The hyperfine ground state of a copper complex with 16 nuclei

A spin 1/2, S₁, has H = Σ A S₁·I (model values, MHz) with 8 × ³⁵Cl (I = 3/2, A = 30), 2 × ³⁵Cl (I = 3/2, A = 24), 4 × ³¹P (I = 1/2, A = 5), 1 × ¹H (I = 1/2, A = −4) and 1 × ⁶³Cu (I = 3/2, A = −60). Bound the lowest energy E₀.

Bounds are rounded outwards (lower ones down, upper ones up), term by term in the sums for δ. Errors come from the printed bounds.

E₀ is at least the sum of the minima of H's parts, and for spins a ≤ b a dot product lies between −a(b+1) and ab. Nucleus by nucleus, E₀ ≥ −8×30×(1/2)×(3/2 + 1) − 2×24×(1/2)×(3/2 + 1) − 4×5×(1/2)×(1/2 + 1) − 4×(1/2)×(1/2) − 60×(1/2)×(3/2) = −421.

Call the groups' total spins S₂ to S₆. A star of bonds has no sign problem, so by Perron–Frobenius the ground state has each at its largest size, K = 8×3/2 = 12 for S₂, 2×3/2 = 3 for S₃, 4×1/2 = 2 for S₄, 1/2 for S₅ and 3/2 for S₆. Lieb–Mattis gives its total spin, S = |12 + 3 + 2 − 1/2 − 3/2 − 1/2| = 29/2. The collinear state gives E₀ ≤ −(1/2)×(30×12 + 24×3 + 5×2 + 4×1/2 + 60×3/2) = −267, and group by group E₀ ≥ −30×(1/2)×(12 + 1) − 24×(1/2)×(3 + 1) − 5×(1/2)×(2 + 1) − 4×(1/2)×(1/2) − 60×(1/2)×(3/2) = −296.5.

Slice the couplings into nested layers, each with one coupling to a sum of spins S(…):
  6 S₁·S₂ ≥ −6×(1/2)×(12 + 1) = −39
  19 S₁·S(2,3) ≥ −19×(1/2)×(15 + 1) = −152
  5 S₁·S(2,3,4) ≥ −5×(1/2)×(17 + 1) = −45
  −4 S₁·S₅ ≥ −4×(1/2)×(1/2) = −1
  −60 S₁·S₆ ≥ −60×(1/2)×(3/2) = −45
So E₀ ≥ −282.

The negative couplings give at least −46, and the positive ones can be treated better. For spin 1/2 and A > 0 the ground state has every group up and the central spin down, mixed with single flip-flops. Its energy is −ΣAK/2 − δ, where the secular equation reads δ = Σ A²K/(2ΣAK + 2δ − A). Here 2ΣAK = 884 and A²K = 30²×12 = 10800, 24²×3 = 1728, 5²×2 = 50. The right side falls with δ, so upper and lower bounds alternate, starting from half the largest A:
  δ ≤ 15 gives δ ≥ 10800/884 + 1728/890 + 50/909 ≥ 12.21 + 1.94 + 0.05 = 14.2
  δ ≥ 14.2 gives δ ≤ 10800/882.4 + 1728/888.4 + 50/907.4 ≤ 12.24 + 1.95 + 0.06 = 14.25
So E₀ ≥ −46 − (884/4 + 14.25) = −281.25.

From above, couple spins of sizes a and b to c (a ⊗ b → c), step by step. In a coupled state Sᵢ acts as gᵢS(X) (projection theorem), with g = 1 at first. Joining X to Y adds the energy G times the product S(X)·S(Y), where G = Σ A gᵢgⱼ over the bonds between them:
  Align S(1,6) to 2: g = 1/4 for spin 1/2 and 3/4 for spin 3/2, inner bonds −60×0.75 = −45.
  Align S(2,3) to 15: g = 1/5 for spin 3 and 4/5 for spin 12.
  S(1,6) with S(2,3), 2 ⊗ 15 → 13: product (182 − 6 − 240)/2 = −32, G = 30×(1/4)×(4/5) + 24×(1/5)×(1/4) = 7.2, energy −230.4; g scales by (6 − 32)/182 = −1/7 and 8/7.
  S(1,2,3,6) with S₄, 13 ⊗ 2 → 15: product (240 − 182 − 6)/2 = 26, G = 5×(−1/28) = −5/28, energy −65/14; g scales by (182 + 26)/240 = 13/15 and 2/15.
  S(1,2,3,4,6) with S₅, 15 ⊗ 1/2 → 29/2: product (224.75 − 240 − 0.75)/2 = −8, G = −4×(−13/420) = 13/105, energy −104/105.
So E₀ ≤ −45 − 230.4 − 65/14 − 104/105 = −8431/30, with S = 29/2.

Diagonalizing 139 states certifies −281.208 ≤ E₀ ≤ −281.207 MHz. Measured from the upper end, and relative to the 14.207 that it gains below the collinear state, the errors are 984% for nuclei, 108% for groups, 5.6% for layers, 0.30% for δ and 1.2% for the coupled state. At total Sᶻ = 29/2, ⟨Sᶻ⟩ ≈ −0.465 for S₁, 11.858 for S₂, 2.973 for S₃, 1.997 for S₄, −0.467 for S₅ and −1.396 for S₆.